Vibrational levels v = 0 to 4 of ⁷¹Ga²⁹Si

The ⁴Σ⁻ state of ⁷¹Ga²⁹Si, not rotating and with electron spin ignored, is modelled in cm⁻¹ on the whole line by

H = −1.385 d²/dx² + V, V = 17170y² + 100y³ + 1500y⁴ + 1700y⁵ + 900y⁶, y = 1 − e⁻ˣ < 1.

Here x = 1.3(r − 2.419) for a bond length r in Å, and the reduced mass 20.572 u gives the kinetic coefficient K = 1.385. V was fitted to CCSD(T)/def2-TZVPP energies from 2.17 to 2.87 Å (rms error 0.4 cm⁻¹ about its unrounded minimum) and made to keep a single well outside that range; the rounded numbers define H.

Enclose the eigenvalues E₀ < … < E₄. Could a single Morse curve have these 5 levels? All claims are about this model, not about experiment.

Bounds, including derived ones and any figure marked "at least", are rounded outwards (lower ones down, upper ones up). Unless stated otherwise, widths and differences come from the printed numbers.

A lower bound on E₄ from a trial function needs one on E₅ first. The Morse curve M = 17300(y + 0.0003)² − 4 lies under V, since V − M ≈ 3.998 − 10.38y − 130y² + 100y³ + 1500y⁴ + 1700y⁵ + 900y⁶ is never negative for y ≤ 1 (Sturm's theorem). Its levels, 309.6765(v + ½) − 1.385(v + ½)² − 4, are lower bounds by the min–max principle: E₀ ≥ 150.4, E₁ ≥ 457.3, E₂ ≥ 761.5, E₃ ≥ 1062.9, E₄ ≥ 1361.4 and E₅ ≥ 1657.3.

As trial functions take φ_v = exp(−(111.27 − v)x − 111.74e⁻ˣ) L_v^(222.54 − 2v)(223.48e⁻ˣ), with L a Laguerre polynomial. They are the eigenfunctions of a Morse curve close to 17293(y + 0.000268)², and their mean energies ε and variances σ² are rational. Kato's inequalities, ε − σ²/(β − ε) ≤ E_v ≤ ε + σ²/(ε − α) for E_(v−1) ≤ α < ε < β ≤ E_(v+1), pass each level's best bound so far to its neighbour. Going down, the first step is 1364.12974 − 4.5501/(1657.3 − 1364.12974) for E₄. Going up from E₀ ≤ 153.9571, the first step is 460.00298 + 1.142/306.04588 for E₁.

v | ε | σ² | lower | upper
0 | 153.95704 | 0.5735 | 153.9551 | 153.9571
1 | 460.00298 | 1.142 | 459.9992 | 460.0068
2 | 763.69851 | 1.402 | 763.6938 | 763.7032
3 | 1065.06666 | 1.834 | 1065.0605 | 1065.0728
4 | 1364.12974 | 4.5501 | 1364.1142 | 1364.1450

Lehmann's method uses all functions at once: if (H − λ)(H − 1657.3) is negative on a j-dimensional space, at least j levels lie between λ and 1657.3, and as at most 5 lie below that, E_(5−j) > λ. Take exp(−(107.27 + k)x − 111.74e⁻ˣ) for k = 0, …, N − 1, which span φ₀ to φ₄ at N = 5. With Ritz values from above, the widths, in parts per million of the fundamental (306.0 cm⁻¹), are as follows. The first row is the table above, and the others are taken before rounding. Only the first row's time includes optimizing the exponents.

functions | E₀ | E₁ | E₂ | E₃ | E₄ | time
one each | 6.5 | 25 | 31 | 40 | 100 | 600 ms
N = 5 | 0.0040 | 0.075 | 2.5 | 7.8 | 47 | 6 ms
N = 9 | <0.001 | <0.001 | <0.001 | <0.001 | 3.1 | 9 ms
N = 13 | <0.001 | <0.001 | <0.001 | <0.001 | <0.001 | 10 ms

Combining the same 5 functions divides the width by 1600 for E₀, and by 2.1 for E₄. For v = 2, ε is provably below E_v (by 0.00025), so the mean alone would have been a false upper bound. The best of these enclosures for ⁷¹Ga²⁹Si, rounded outwards, are:

v | E_v | E_v − 2E_(v−1) + E_(v−2)
0 | [153.95563, 153.95564] | –
1 | [460.00218, 460.00219] | –
2 | [763.69876, 763.69877] | [−2.34999, −2.34995]
3 | [1065.06588, 1065.06589] | [−2.32948, −2.32944]
4 | [1364.12288, 1364.12289] | [−2.31014, −2.31010]

A Morse spectrum has equal second differences, so these levels are not one. Extrapolating it from the lowest three gives 6E₂ − 8E₁ + 3E₀ for v = 4. That lies in [1364.04193, 1364.04210], and is too low by at least 0.080 cm⁻¹.

Gaps and ratios use the printed bounds unless stated. Intermediate decimals and uncertified values are each rounded from full precision.